Three-index inequalities that P, Q and G leave violated

Example 1: ozone with its O2–O3 bond stretched to 1.65 Å, in 6-31G

Ozone (O₃, SMILES O=[O+][O-], with its heavy atoms numbered from the left), with its O2–O3 bond stretched from 1.24 to 1.65 Å. Its nuclei are fixed at these points, in Å:
O1 0.199 −1.183 0
O2 −0.471 −0.145 0
O3 0.272 1.328 0
We keep 18 electrons in 24 localized RHF/6-31G orbitals, and freeze 6 core electrons. Filled in Hartree–Fock: 1 = s(O1), 2 = p(O1), 3 = σ(O1–O2), 4 = πz(O1–O2), 5 = sp(O2), 6 = σ(O2–O3), 7 = s(O3), 8 = p(O3), 9 = pz(O3). Empty: 10 = σ*(O1–O2), 11 = πz*(O1–O2), 12 = σ*(O2–O3). Outer (empty, and beyond the valence shells): 13–16 = s, px, py, pz on O1; 17–20 = s, px, py, pz on O2; 21–24 = s, px, py, pz on O3.

H is the Hamiltonian in these orbitals, defined by its integrals rounded to doubles, and E₀ is its lowest singlet energy, in this finite basis and not the continuum. Energies are in millihartree, measured from the Hartree–Fock energy, rounded to −224.12720 hartree. Hartree–Fock means the solution that our iterations reach, which need not be the lowest. Bounds are proved, rounding errors included, and other numbers are only computed. The bounds are rounded outwards, and the windows between them come from the printed numbers. A solve can stop short of its optimum, usually by under 0.1 millihartree, so two solves of the same program can differ slightly.

A lower bound L comes from a semidefinite program that writes H − L as a sum of squares, plus terms that vanish at this electron number and spin. The P, Q and G conditions supply the squares O†O in which O is a sum of terms a_p a_q (P), of terms a†_p a†_q (Q), or of terms a†_p a_q and a constant (G). The T2′ condition supplies (C + u)†(C + u) + (C + v)(C + v)†, whose three-body parts cancel. Here C is a sum of cubic terms a†_p a_q a_r, and u and v are sums of single annihilators. The T1 condition supplies C†C + CC† with C a sum of terms a_p a_q a_r. For a singlet, T1 and T2′ each split by the spin of C, into a doublet and a quartet part. The quartet part of T2′ has no u or v, so it is plain T2. The dual program minimizes the energy over one- and two-electron density matrices that give the vanishing terms a zero mean and no allowed square a negative one. No real state need have these relaxed density matrices. A square's mean is a quadratic form in its coefficients, so each condition says that this form's matrix has no negative eigenvalue. To write it, we normal-order the terms with respect to Hartree–Fock, and count distinct products of spin-orbital operators as orthonormal.

An upper bound comes from a trial state, for which we try two or more choices of orbitals and starting point, suggested by a rough solve with the whole T2′ doublet, and keep the most promising. Apart from the bound, we compute the state's second-order perturbation correction, from a random sample of its terms if there are too many to sum.

A selected-CI trial state of about 1 million determinants in natural orbitals gives E₀ ≤ −477.9, and second-order perturbation theory would lower its energy by 11.5. P, Q and G give E₀ ≥ −610.0, so the window between the bounds is 132.1 wide.

We show by hand that no state has the relaxed density matrices of P, Q and G. Any C that is cubic in creators and annihilators has {C†, C} = C†C + CC† ≥ 0, and this anticommutator is at most a two-electron operator. To find short C that violate it, we take the terms that weigh most in the lowest eigenvectors of the T1 and T2 matrices, up to 900 for each spin and symmetry, and run a beam search over sums of up to four of them. Here are a few, picked for both violation and variety, with their coefficients rounded to integers. Spin orbitals are written as an orbital's number and a spin, n is a†a, and means are in thousandths. Everything is real, so ⟨{B†, A}⟩ = ⟨{A†, B}⟩.

Inequality 1 is of type T2, on 4 = πz(O1–O2), 8 = p(O3) and 11 = πz*(O1–O2).
Let C = a†8↓ a11↑ a4↑.
{C†, C} = n8↓ + n4↑ n11↑ − n4↑ n8↓ − n8↓ n11↑
operator | trial state | relaxed
n8↓ | 989.9 | 904.8
n4↑ n11↑ | 355.3 | 366.0
n4↑ n8↓ | 958.7 | 876.4
n8↓ n11↑ | 379.0 | 399.1
At the relaxed density matrices:
⟨{C†, C}⟩ = 904.8 + 366.0 − 876.4 − 399.1 = −4.7
That is negative, where the trial state gives 7.5. Imposing T2′ on this triple of orbitals, with every choice of spins and any u and v, raises the lower bound by 0.02.

Inequality 2 is of type T1, on 4 = πz(O1–O2), 11 = πz*(O1–O2) and 20 = outer pz(O2).
Let C = a20↑ a11↑ a4↑.
{C†, C} = 1 − n4↑ − n11↑ − n20↑ + n4↑ n11↑ + n4↑ n20↑ + n11↑ n20↑
operator | trial state | relaxed
n4↑ | 968.4 | 960.5
n11↑ | 382.7 | 403.5
n20↑ | 5.6 | 8.0
n4↑ n11↑ | 355.3 | 366.0
n4↑ n20↑ | 2.2 | 1.4
n11↑ n20↑ | 1.5 | 2.1
At the relaxed density matrices:
⟨{C†, C}⟩ = 1000 − 960.5 − 403.5 − 8.0 + 366.0 + 1.4 + 2.1 = −2.5
That is negative, where the trial state gives 2.3. Imposing T1 on this triple of orbitals, with every choice of spins, raises the lower bound by 0.11.

Inequality 3 is of type T2, on 4 = πz(O1–O2), 8 = p(O3) and 11 = πz*(O1–O2).
Let A = a†8↑ a11↑ a4↑ and B = a†8↓ a11↓ a4↑.
{A†, A} = n8↑ − n4↑ n8↑ + n4↑ n11↑ − n8↑ n11↑
{B†, B} = n8↓ − n4↑ n8↓ + n4↑ n11↓ − n8↓ n11↓
{A†, B} = a†11↑ a†8↓ a11↓ a8↑
operator | trial state | relaxed
n8↑ | 989.9 | 904.8
n4↑ n8↑ | 958.6 | 877.1
n4↑ n11↑ | 355.3 | 366.0
n8↑ n11↑ | 378.6 | 321.7
a†11↑ a†8↓ a11↓ a8↑ | 0.4 | 77.4
n8↓ | 989.9 | 904.8
n4↑ n8↓ | 958.7 | 876.4
n4↑ n11↓ | 360.5 | 372.7
n8↓ n11↓ | 378.6 | 321.7
At the relaxed density matrices:
⟨{A†, A}⟩ = 904.8 − 877.1 + 366.0 − 321.7 = 72.0
⟨{B†, B}⟩ = 904.8 − 876.4 + 372.7 − 321.7 = 79.4
⟨{A†, B}⟩ = 77.4
Take C = A − B. Then ⟨{C†, C}⟩ = 72.0 + 79.4 − 2·77.4 = −3.4.
That is negative, where the trial state gives 20.3. Imposing T2′ on these triples of orbitals, with every choice of spins and any u and v, raises the lower bound by 0.02.

Inequality 4 is of type T2, on 8 = p(O3), 11 = πz*(O1–O2), 22 = outer px(O3) and 23 = outer py(O3).
Let A = a†11↓ a22↑ a8↑ and B = a†11↓ a23↑ a8↑.
{A†, A} = n11↓ + n8↑ n22↑ − n8↑ n11↓ − n11↓ n22↑
{B†, B} = n11↓ + n8↑ n23↑ − n8↑ n11↓ − n11↓ n23↑
{A†, B} = n8↑ a†22↑ a23↑ − n11↓ a†22↑ a23↑
operator | trial state | relaxed
n11↓ | 382.7 | 403.5
n8↑ n22↑ | 1.0 | 0.9
n8↑ n11↓ | 379.0 | 399.1
n11↓ n22↑ | 2.7 | 7.3
n8↑ a†22↑ a23↑ | 0.6 | 1.0
n11↓ a†22↑ a23↑ | −0.7 | −2.1
n8↑ n23↑ | 1.9 | 2.6
n11↓ n23↑ | 1.6 | 3.6
At the relaxed density matrices:
⟨{A†, A}⟩ = 403.5 + 0.9 − 399.1 − 7.3 = −2.0
⟨{B†, B}⟩ = 403.5 + 2.6 − 399.1 − 3.6 = 3.4
⟨{A†, B}⟩ = 1.0 + 2.1 = 3.1
Take C = 2A − B. Then ⟨{C†, C}⟩ = −4·2.0 + 3.4 − 4·3.1 = −17.0.
That is negative, where the trial state gives 6.8. Imposing T2′ on these triples of orbitals, with every choice of spins and any u and v, raises the lower bound by 0.02.

Inequality 5 is of type T1, on 4 = πz(O1–O2), 11 = πz*(O1–O2) and 16 = outer pz(O1).
Let A = a11↑ a4↑ a16↓, B = a16↑ a4↑ a11↓ and D = a16↑ a11↑ a4↓.
{A†, A} = 1 − n4↑ − n11↑ − n16↓ + n4↑ n11↑ + n4↑ n16↓ + n11↑ n16↓
{B†, B} = 1 − n4↑ − n16↑ − n11↓ + n4↑ n16↑ + n4↑ n11↓ + n11↓ n16↑
{D†, D} = 1 − n11↑ − n16↑ − n4↓ + n11↑ n16↑ + n4↓ n11↑ + n4↓ n16↑
{A†, B} = a†11↑ a†16↓ a11↓ a16↑
{A†, D} = −a†4↑ a†16↓ a4↓ a16↑
{B†, D} = a†4↑ a†11↓ a4↓ a11↑
operator | trial state | relaxed
n4↑ | 968.4 | 960.5
n11↑ | 382.7 | 403.5
n16↓ | 4.8 | 7.3
n4↑ n11↑ | 355.3 | 366.0
n4↑ n16↓ | 3.5 | 2.7
n11↑ n16↓ | 1.4 | 3.5
a†11↑ a†16↓ a11↓ a16↑ | 0.1 | 1.5
a†4↑ a†16↓ a4↓ a16↑ | 1.2 | 1.7
n16↑ | 4.8 | 7.3
n11↓ | 382.7 | 403.5
n4↑ n16↑ | 2.2 | 1.1
n4↑ n11↓ | 360.5 | 372.7
n11↓ n16↑ | 1.4 | 3.5
a†4↑ a†11↓ a4↓ a11↑ | 5.2 | 6.7
n4↓ | 968.4 | 960.5
n11↑ n16↑ | 1.3 | 1.9
n4↓ n11↑ | 360.5 | 372.7
n4↓ n16↑ | 3.5 | 2.7
At the relaxed density matrices:
⟨{A†, A}⟩ = 1000 − 960.5 − 403.5 − 7.3 + 366.0 + 2.7 + 3.5 = 0.9
⟨{B†, B}⟩ = 1000 − 960.5 − 7.3 − 403.5 + 1.1 + 372.7 + 3.5 = 6.0
⟨{D†, D}⟩ = 1000 − 403.5 − 7.3 − 960.5 + 1.9 + 372.7 + 2.7 = 6.0
⟨{A†, B}⟩ = 1.5
⟨{A†, D}⟩ = −1.7
⟨{B†, D}⟩ = 6.7
Take C = A − B + D. Then ⟨{C†, C}⟩ = 0.9 + 6.0 + 6.0 − 2·1.5 − 2·1.7 − 2·6.7 = −6.9.
That is negative, where the trial state gives 8.9. Imposing T1 on these triples of orbitals, with every choice of spins, raises the lower bound by 0.07.

Inequality 6 is of type T1, on 4 = πz(O1–O2), 9 = pz(O3), 11 = πz*(O1–O2) and 20 = outer pz(O2).
Let A = a20↑ a4↑ a11↓, B = a20↑ a11↑ a4↓ and D = a9↑ a4↑ a9↓.
{A†, A} = 1 − n4↑ − n20↑ − n11↓ + n4↑ n20↑ + n4↑ n11↓ + n11↓ n20↑
{B†, B} = 1 − n11↑ − n20↑ − n4↓ + n11↑ n20↑ + n4↓ n11↑ + n4↓ n20↑
{D†, D} = 1 − n4↑ − n9↑ − n9↓ + n4↑ n9↑ + n4↑ n9↓ + n9↑ n9↓
{A†, B} = a†4↑ a†11↓ a4↓ a11↑
{A†, D} = a†20↑ a†11↓ a9↓ a9↑
{B†, D} = 0
operator | trial state | relaxed
n4↑ | 968.36 | 960.51
n20↑ | 5.57 | 8.05
n11↓ | 382.71 | 403.50
n4↑ n20↑ | 2.24 | 1.41
n4↑ n11↓ | 360.50 | 372.67
n11↓ n20↑ | 2.01 | 3.53
a†4↑ a†11↓ a4↓ a11↑ | 5.18 | 6.71
a†20↑ a†11↓ a9↓ a9↑ | 4.75 | 10.74
n11↑ | 382.71 | 403.50
n4↓ | 968.36 | 960.51
n11↑ n20↑ | 1.48 | 2.08
n4↓ n11↑ | 360.50 | 372.67
n4↓ n20↑ | 3.87 | 3.56
n9↑ | 635.65 | 712.22
n9↓ | 635.65 | 712.22
n4↑ n9↑ | 607.50 | 681.55
n4↑ n9↓ | 620.44 | 687.59
n9↑ n9↓ | 289.37 | 435.53
At the relaxed density matrices:
⟨{A†, A}⟩ = 1000 − 960.51 − 8.05 − 403.50 + 1.41 + 372.67 + 3.53 = 5.55
⟨{B†, B}⟩ = 1000 − 403.50 − 8.05 − 960.51 + 2.08 + 372.67 + 3.56 = 6.25
⟨{D†, D}⟩ = 1000 − 960.51 − 712.22 − 712.22 + 681.55 + 687.59 + 435.53 = 419.72
⟨{A†, B}⟩ = 6.71
⟨{A†, D}⟩ = 10.74
Take C = 20A − 19B − D. Then ⟨{C†, C}⟩ = 400·5.55 + 361·6.25 + 419.72 − 760·6.71 − 40·10.74 = −633.23.
That is negative, where the trial state gives 2719.66. Imposing T1 on these triples of orbitals, with every choice of spins, raises the lower bound by 0.11.

Inequality 7 is of type T2, on 4 = πz(O1–O2), 5 = sp(O2), 8 = p(O3), 9 = pz(O3) and 11 = πz*(O1–O2).
Let A = a†8↓ a4↓ a11↑, B = a†8↓ a11↓ a4↑, D = a†8↑ a11↑ a4↑ and F = a†9↓ a4↓ a5↑.
{A†, A} = n8↓ + n4↓ n11↑ − n8↓ n11↑ − n4↓ n8↓
{B†, B} = n8↓ − n4↑ n8↓ + n4↑ n11↓ − n8↓ n11↓
{D†, D} = n8↑ − n4↑ n8↑ + n4↑ n11↑ − n8↑ n11↑
{F†, F} = n9↓ + n4↓ n5↑ − n5↑ n9↓ − n4↓ n9↓
{A†, B} = a†11↑ a†4↓ a11↓ a4↑
{A†, D} = −a†8↑ a†4↓ a8↓ a4↑
{A†, F} = −a†11↑ a†9↓ a8↓ a5↑
{B†, D} = a†8↑ a†11↓ a8↓ a11↑
{B†, F} = 0
{D†, F} = 0
operator | trial state | relaxed
n8↓ | 989.93 | 904.84
n4↓ n11↑ | 360.50 | 372.67
n8↓ n11↑ | 379.00 | 399.08
n4↓ n8↓ | 958.62 | 877.14
a†11↑ a†4↓ a11↓ a4↑ | 5.18 | 6.71
a†8↑ a†4↓ a8↓ a4↑ | 0.05 | −0.71
a†11↑ a†9↓ a8↓ a5↑ | −1.23 | −9.07
n4↑ n8↓ | 958.66 | 876.43
n4↑ n11↓ | 360.50 | 372.67
n8↓ n11↓ | 378.62 | 321.67
a†8↑ a†11↓ a8↓ a11↑ | 0.39 | 77.41
n8↑ | 989.93 | 904.84
n4↑ n8↑ | 958.62 | 877.14
n4↑ n11↑ | 355.32 | 365.96
n8↑ n11↑ | 378.62 | 321.67
n9↓ | 635.65 | 712.22
n4↓ n5↑ | 923.09 | 908.57
n5↑ n9↓ | 614.39 | 682.40
n4↓ n9↓ | 607.50 | 681.55
At the relaxed density matrices:
⟨{A†, A}⟩ = 904.84 + 372.67 − 399.08 − 877.14 = 1.29
⟨{B†, B}⟩ = 904.84 − 876.43 + 372.67 − 321.67 = 79.41
⟨{D†, D}⟩ = 904.84 − 877.14 + 365.96 − 321.67 = 71.99
⟨{F†, F}⟩ = 712.22 + 908.57 − 682.40 − 681.55 = 256.84
⟨{A†, B}⟩ = 6.71
⟨{A†, D}⟩ = 0.71
⟨{A†, F}⟩ = 9.07
⟨{B†, D}⟩ = 77.41
Take C = 15A − 14B + 14D − F. Then ⟨{C†, C}⟩ = 225·1.29 + 196·79.41 + 196·71.99 + 256.84 − 420·6.71 + 420·0.71 − 30·9.07 − 392·77.41 = −2915.33.
That is negative, where the trial state gives 4980.08. Imposing T2′ on these triples of orbitals, with every choice of spins and any u and v, raises the lower bound by 0.02.

Now we try longer operators. For each condition below we find the lowest eigenvector of its whole matrix at the relaxed density matrices of P, Q and G. We rank its cubic terms by their squared coefficient times their diagonal element's height above that eigenvalue. We take the highest, with every choice of spins on the same orbitals, and impose the condition on those alone, with any u and v for T2′. The eigenvalues are those of that smaller matrix, in thousandths. A negative eigenvalue is a violation, and any above −0.05 is shown as 0.

T1 doublet:
cubic terms | lowest eigenvalue | fifth | E₀ ≥ | gain
10 | 0 | 0 | −610.0 | 0.0
35 | −7.2 | 0 | −610.0 | 0.0
126 | −14.2 | 0 | −609.8 | 0.2
398 | −17.3 | −3.4 | −609.1 | 0.9
1279 | −18.7 | −7.6 | −603.0 | 7.0
4600 (all) | −18.8 | −10.5 | −585.2 | 24.8

T1 quartet:
cubic terms | lowest eigenvalue | fifth | E₀ ≥ | gain
10 | −4.4 | 0 | −609.7 | 0.3
30 | −4.7 | 0 | −609.6 | 0.4
100 | −5.3 | 0 | −609.4 | 0.6
300 | −5.8 | −1.4 | −608.8 | 1.2
2024 (all) | −5.9 | −4.9 | −603.6 | 6.4

T2′ doublet:
cubic terms | lowest eigenvalue | fifth | E₀ ≥ | gain
18 | 0 | 0 | −610.0 | 0.0
48 | −19.2 | 0 | −609.8 | 0.2
150 | −36.2 | −3.0 | −607.9 | 2.1
429 | −47.0 | −12.7 | −601.2 | 8.8
1407 | −57.8 | −25.2 | −576.2 | 33.8
4050 | −61.9 | −34.1 | −534.8 | 75.2
13824 (all) | −62.4 | −43.9 | −499.6 | 110.4

Example 2: ozone with its O1–O2–O3 angle at 95°, in 6-31G

The definitions and methods carry over from above, with every symbol now referring to this example.

Ozone (O₃, SMILES O=[O+][O-], with its heavy atoms numbered from the left), with its O1–O2–O3 angle set to 95°. Its nuclei are fixed at these points, in Å:
O1 0 −0.911 0.278
O2 0 0 −0.557
O3 0 0.911 0.278
We keep 18 electrons in 24 localized RHF/6-31G orbitals, and freeze 6 core electrons. Filled in Hartree–Fock: 1 = s(O1), 2 = p(O1), 3 = σ(O1–O2), 4 = πx(O1–O2), 5 = sp(O2), 6 = σ(O2–O3), 7 = πx(O2–O3), 8 = s(O3), 9 = p(O3). Empty: 10 = σ*(O1–O2), 11 = πx*(O1–O2–O3), 12 = σ*(O2–O3). Outer (empty, and beyond the valence shells): 13–16 = s, px, py, pz on O1; 17–20 = s, px, py, pz on O2; 21–24 = s, px, py, pz on O3.

Energies are in millihartree, measured from the Hartree–Fock energy, rounded to −224.06946 hartree.

A selected-CI trial state of about 1 million determinants in natural orbitals gives E₀ ≤ −447.3, and second-order perturbation theory would lower its energy by 6.7. P, Q and G give E₀ ≥ −570.8, so the window between the bounds is 123.5 wide.

Inequality 1 is of type T1, on 7 = πx(O2–O3), 11 = πx*(O1–O2–O3) and 18 = outer px(O2).
Let C = a18↑ a11↑ a7↑.
{C†, C} = 1 − n7↑ − n11↑ − n18↑ + n7↑ n11↑ + n7↑ n18↑ + n11↑ n18↑
operator | trial state | relaxed
n7↑ | 916.42 | 922.01
n11↑ | 155.15 | 314.40
n18↑ | 4.61 | 7.01
n7↑ n11↑ | 78.91 | 239.84
n7↑ n18↑ | 2.23 | 1.67
n11↑ n18↑ | 0.50 | 0.55
At the relaxed density matrices:
⟨{C†, C}⟩ = 1000 − 922.01 − 314.40 − 7.01 + 239.84 + 1.67 + 0.55 = −1.36
That is negative, where the trial state gives 5.46. Imposing T1 on this triple of orbitals, with every choice of spins, raises the lower bound by 0.02.

Inequality 2 is of type T1, on 4 = πx(O1–O2), 11 = πx*(O1–O2–O3) and 14 = outer px(O1).
Let C = a14↑ a11↑ a4↑.
{C†, C} = 1 − n4↑ − n11↑ − n14↑ + n4↑ n11↑ + n4↑ n14↑ + n11↑ n14↑
operator | trial state | relaxed
n4↑ | 916.41 | 922.01
n11↑ | 155.15 | 314.40
n14↑ | 4.52 | 8.27
n4↑ n11↑ | 78.91 | 239.84
n4↑ n14↑ | 1.16 | 1.35
n11↑ n14↑ | 0.28 | 2.55
At the relaxed density matrices:
⟨{C†, C}⟩ = 1000 − 922.01 − 314.40 − 8.27 + 239.84 + 1.35 + 2.55 = −0.94
That is negative, where the trial state gives 4.27. Imposing T1 on this triple of orbitals, with every choice of spins, raises the lower bound by less than 0.01.

Inequality 3 is of type T2, on 2 = p(O1), 4 = πx(O1–O2), 7 = πx(O2–O3) and 11 = πx*(O1–O2–O3).
Let A = a†2↓ a11↑ a7↑ and B = a†2↓ a7↑ a4↑.
{A†, A} = n2↓ + n7↑ n11↑ − n2↓ n7↑ − n2↓ n11↑
{B†, B} = n2↓ + n4↑ n7↑ − n2↓ n4↑ − n2↓ n7↑
{A†, B} = −n7↑ a†11↑ a4↑ + n2↓ a†11↑ a4↑
operator | trial state | relaxed
n2↓ | 988.2 | 893.0
n7↑ n11↑ | 78.9 | 239.8
n2↓ n7↑ | 906.4 | 829.3
n2↓ n11↑ | 152.1 | 294.8
n7↑ a†11↑ a4↑ | −46.7 | −13.7
n2↓ a†11↑ a4↑ | −47.5 | −44.0
n4↑ n7↑ | 833.9 | 847.5
n2↓ n4↑ | 906.9 | 829.2
At the relaxed density matrices:
⟨{A†, A}⟩ = 893.0 + 239.8 − 829.3 − 294.8 = 8.7
⟨{B†, B}⟩ = 893.0 + 847.5 − 829.2 − 829.3 = 82.0
⟨{A†, B}⟩ = 13.7 − 44.0 = −30.3
Take C = 3A + B. Then ⟨{C†, C}⟩ = 9·8.7 + 82.0 − 6·30.3 = −21.5.
That is negative, where the trial state gives 81.4. Imposing T2′ on these triples of orbitals, with every choice of spins and any u and v, raises the lower bound by less than 0.01.

Inequality 4 is of type T2, on 4 = πx(O1–O2), 7 = πx(O2–O3), 9 = p(O3) and 11 = πx*(O1–O2–O3).
Let A = a†9↓ a11↑ a4↑, B = a†9↓ a7↑ a4↑ and D = a†9↓ a11↑ a7↑.
{A†, A} = n9↓ + n4↑ n11↑ − n4↑ n9↓ − n9↓ n11↑
{B†, B} = n9↓ + n4↑ n7↑ − n4↑ n9↓ − n7↑ n9↓
{D†, D} = n9↓ + n7↑ n11↑ − n7↑ n9↓ − n9↓ n11↑
{A†, B} = n4↑ a†11↑ a7↑ − n9↓ a†11↑ a7↑
{A†, D} = n11↑ a†4↑ a7↑ − n9↓ a†4↑ a7↑
{B†, D} = −n7↑ a†4↑ a11↑ + n9↓ a†4↑ a11↑
operator | trial state | relaxed
n9↓ | 988.2 | 893.0
n4↑ n11↑ | 78.9 | 239.8
n4↑ n9↓ | 906.4 | 829.3
n9↓ n11↑ | 152.1 | 294.8
n4↑ a†11↑ a7↑ | −46.7 | −13.7
n9↓ a†11↑ a7↑ | −47.5 | −44.0
n11↑ a†4↑ a7↑ | 52.9 | 46.8
n9↓ a†4↑ a7↑ | 53.5 | 44.4
n4↑ n7↑ | 833.9 | 847.5
n7↑ n9↓ | 906.9 | 829.2
n7↑ a†4↑ a11↑ | −46.7 | −13.7
n9↓ a†4↑ a11↑ | −46.1 | 1.3
n7↑ n11↑ | 78.9 | 239.8
At the relaxed density matrices:
⟨{A†, A}⟩ = 893.0 + 239.8 − 829.3 − 294.8 = 8.7
⟨{B†, B}⟩ = 893.0 + 847.5 − 829.3 − 829.2 = 82.0
⟨{D†, D}⟩ = 893.0 + 239.8 − 829.2 − 294.8 = 8.8
⟨{A†, B}⟩ = −13.7 + 44.0 = 30.3
⟨{A†, D}⟩ = 46.8 − 44.4 = 2.4
⟨{B†, D}⟩ = 13.7 + 1.3 = 15.0
Take C = 2A − B + D. Then ⟨{C†, C}⟩ = 4·8.7 + 82.0 + 8.8 − 4·30.3 + 4·2.4 − 2·15.0 = −16.0.
That is negative, where the trial state gives 44.5. Imposing T2′ on these triples of orbitals, with every choice of spins and any u and v, raises the lower bound by 0.01.

Inequality 5 is of type T1, on 4 = πx(O1–O2), 7 = πx(O2–O3), 11 = πx*(O1–O2–O3) and 18 = outer px(O2).
Let A = a11↑ a7↑ a18↓, B = a18↑ a11↑ a7↓, D = a18↑ a7↑ a11↓ and F = a11↑ a4↑ a18↓.
{A†, A} = 1 − n7↑ − n11↑ − n18↓ + n7↑ n11↑ + n7↑ n18↓ + n11↑ n18↓
{B†, B} = 1 − n11↑ − n18↑ − n7↓ + n11↑ n18↑ + n7↓ n11↑ + n7↓ n18↑
{D†, D} = 1 − n7↑ − n18↑ − n11↓ + n7↑ n18↑ + n7↑ n11↓ + n11↓ n18↑
{F†, F} = 1 − n4↑ − n11↑ − n18↓ + n4↑ n11↑ + n4↑ n18↓ + n11↑ n18↓
{A†, B} = −a†7↑ a†18↓ a7↓ a18↑
{A†, D} = a†11↑ a†18↓ a11↓ a18↑
{A†, F} = −a†7↑ a4↑ + n11↑ a†7↑ a4↑ + n18↓ a†7↑ a4↑
{B†, D} = a†11↑ a†7↓ a11↓ a7↑
{B†, F} = −a†18↑ a†7↓ a18↓ a4↑
{D†, F} = 0
operator | trial state | relaxed
n7↑ | 916.4 | 922.0
n11↑ | 155.1 | 314.4
n18↓ | 4.6 | 7.0
n7↑ n11↑ | 78.9 | 239.8
n7↑ n18↓ | 3.2 | 3.0
n11↑ n18↓ | 1.8 | 3.2
a†7↑ a†18↓ a7↓ a18↑ | 1.0 | 1.3
a†11↑ a†18↓ a11↓ a18↑ | 1.3 | 2.6
a†7↑ a4↑ | 54.9 | 48.5
n11↑ a†7↑ a4↑ | 52.9 | 46.8
n18↓ a†7↑ a4↑ | 0.0 | −0.3
n18↑ | 4.6 | 7.0
n7↓ | 916.4 | 922.0
n11↑ n18↑ | 0.5 | 0.6
n7↓ n11↑ | 90.0 | 251.4
n7↓ n18↑ | 3.2 | 3.0
a†11↑ a†7↓ a11↓ a7↑ | 11.0 | 11.5
a†18↑ a†7↓ a18↓ a4↑ | 0.9 | 0.8
n11↓ | 155.1 | 314.4
n7↑ n18↑ | 2.2 | 1.7
n7↑ n11↓ | 90.0 | 251.4
n11↓ n18↑ | 1.8 | 3.2
n4↑ | 916.4 | 922.0
n4↑ n11↑ | 78.9 | 239.8
n4↑ n18↓ | 3.2 | 3.0
At the relaxed density matrices:
⟨{A†, A}⟩ = 1000 − 922.0 − 314.4 − 7.0 + 239.8 + 3.0 + 3.2 = 2.6
⟨{B†, B}⟩ = 1000 − 314.4 − 7.0 − 922.0 + 0.6 + 251.4 + 3.0 = 11.6
⟨{D†, D}⟩ = 1000 − 922.0 − 7.0 − 314.4 + 1.7 + 251.4 + 3.2 = 12.9
⟨{F†, F}⟩ = 1000 − 922.0 − 314.4 − 7.0 + 239.8 + 3.0 + 3.2 = 2.6
⟨{A†, B}⟩ = −1.3
⟨{A†, D}⟩ = 2.6
⟨{A†, F}⟩ = −48.5 + 46.8 − 0.3 = −2.0
⟨{B†, D}⟩ = 11.5
⟨{B†, F}⟩ = −0.8
Take C = A + B − D + F. Then ⟨{C†, C}⟩ = 2.6 + 11.6 + 12.9 + 2.6 − 2·1.3 − 2·2.6 − 2·2.0 − 2·11.5 − 2·0.8 = −6.7.
That is negative, where the trial state gives 18.7. Imposing T1 on these triples of orbitals, with every choice of spins, raises the lower bound by 0.37.

Inequality 6 is of type T1, on 4 = πx(O1–O2), 7 = πx(O2–O3), 11 = πx*(O1–O2–O3), 14 = outer px(O1), 18 = outer px(O2) and 22 = outer px(O3).
Let A = a18↑ a11↑ a4↑, B = a18↑ a11↑ a7↑, D = a14↑ a11↑ a4↑ and F = a22↑ a11↑ a7↑.
{A†, A} = 1 − n4↑ − n11↑ − n18↑ + n4↑ n11↑ + n4↑ n18↑ + n11↑ n18↑
{B†, B} = 1 − n7↑ − n11↑ − n18↑ + n7↑ n11↑ + n7↑ n18↑ + n11↑ n18↑
{D†, D} = 1 − n4↑ − n11↑ − n14↑ + n4↑ n11↑ + n4↑ n14↑ + n11↑ n14↑
{F†, F} = 1 − n7↑ − n11↑ − n22↑ + n7↑ n11↑ + n7↑ n22↑ + n11↑ n22↑
{A†, B} = −a†4↑ a7↑ + n11↑ a†4↑ a7↑ + n18↑ a†4↑ a7↑
{A†, D} = −a†18↑ a14↑ + n4↑ a†18↑ a14↑ + n11↑ a†18↑ a14↑
{A†, F} = a†4↑ a†18↑ a22↑ a7↑
{B†, D} = a†7↑ a†18↑ a14↑ a4↑
{B†, F} = −a†18↑ a22↑ + n7↑ a†18↑ a22↑ + n11↑ a†18↑ a22↑
{D†, F} = a†4↑ a†14↑ a22↑ a7↑
operator | trial state | relaxed
n4↑ | 916.4 | 922.0
n11↑ | 155.1 | 314.4
n18↑ | 4.6 | 7.0
n4↑ n11↑ | 78.9 | 239.8
n4↑ n18↑ | 2.2 | 1.7
n11↑ n18↑ | 0.5 | 0.6
a†4↑ a7↑ | 54.9 | 48.5
n11↑ a†4↑ a7↑ | 52.9 | 46.8
n18↑ a†4↑ a7↑ | −0.9 | −1.1
a†18↑ a14↑ | 1.4 | 2.0
n4↑ a†18↑ a14↑ | 0.4 | 0.1
n11↑ a†18↑ a14↑ | 0.1 | 0.2
a†4↑ a†18↑ a22↑ a7↑ | 0.0 | 0.0
n7↑ | 916.4 | 922.0
n7↑ n11↑ | 78.9 | 239.8
n7↑ n18↑ | 2.2 | 1.7
a†7↑ a†18↑ a14↑ a4↑ | 0.0 | 0.0
a†18↑ a22↑ | 1.4 | 2.0
n7↑ a†18↑ a22↑ | 0.4 | 0.1
n11↑ a†18↑ a22↑ | 0.1 | 0.2
n14↑ | 4.5 | 8.3
n4↑ n14↑ | 1.2 | 1.4
n11↑ n14↑ | 0.3 | 2.6
a†4↑ a†14↑ a22↑ a7↑ | −0.3 | −0.2
n22↑ | 4.5 | 8.3
n7↑ n22↑ | 1.2 | 1.4
n11↑ n22↑ | 0.3 | 2.6
At the relaxed density matrices:
⟨{A†, A}⟩ = 1000 − 922.0 − 314.4 − 7.0 + 239.8 + 1.7 + 0.6 = −1.3
⟨{B†, B}⟩ = 1000 − 922.0 − 314.4 − 7.0 + 239.8 + 1.7 + 0.6 = −1.3
⟨{D†, D}⟩ = 1000 − 922.0 − 314.4 − 8.3 + 239.8 + 1.4 + 2.6 = −0.9
⟨{F†, F}⟩ = 1000 − 922.0 − 314.4 − 8.3 + 239.8 + 1.4 + 2.6 = −0.9
⟨{A†, B}⟩ = −48.5 + 46.8 − 1.1 = −2.8
⟨{A†, D}⟩ = −2.0 + 0.1 + 0.2 = −1.7
⟨{A†, F}⟩ = 0.0
⟨{B†, D}⟩ = 0.0
⟨{B†, F}⟩ = −2.0 + 0.1 + 0.2 = −1.7
⟨{D†, F}⟩ = −0.2
Take C = 2A + 2B + D + F. Then ⟨{C†, C}⟩ = −4·1.3 − 4·1.3 − 0.9 − 0.9 − 8·2.8 − 4·1.7 + 4·0.0 + 4·0.0 − 4·1.7 − 2·0.2 = −48.6.
That is negative, where the trial state gives 21.8. Imposing T1 on these triples of orbitals, with every choice of spins, raises the lower bound by 0.53.

Now we try longer operators.

T1 quartet:
cubic terms | lowest eigenvalue | fifth | E₀ ≥ | gain
10 | −4.8 | 0 | −570.5 | 0.3
30 | −5.9 | −0.2 | −570.3 | 0.5
100 | −6.9 | −1.4 | −569.9 | 0.9
300 | −7.5 | −2.8 | −569.3 | 1.5
2024 (all) | −7.6 | −5.5 | −560.9 | 9.9

T2 quartet:
cubic terms | lowest eigenvalue | fifth | E₀ ≥ | gain
10 | −1.7 | 0 | −570.8 | 0.0
30 | −5.3 | 0 | −570.6 | 0.2
100 | −8.7 | 0 | −570.3 | 0.5
300 | −11.2 | −2.3 | −569.5 | 1.3
1000 | −12.6 | −5.7 | −564.3 | 6.5
6624 (all) | −12.8 | −9.6 | −537.8 | 33.0

T2′ doublet:
cubic terms | lowest eigenvalue | fifth | E₀ ≥ | gain
16 | 0 | 0 | −570.8 | 0.0
53 | −2.5 | 0 | −570.7 | 0.1
158 | −18.1 | −0.3 | −568.0 | 2.8
451 | −29.5 | −5.5 | −560.5 | 10.3
1480 | −36.8 | −14.2 | −532.2 | 38.6
4198 | −39.8 | −25.6 | −490.3 | 80.5
13824 (all) | −40.2 | −34.7 | −459.7 | 111.1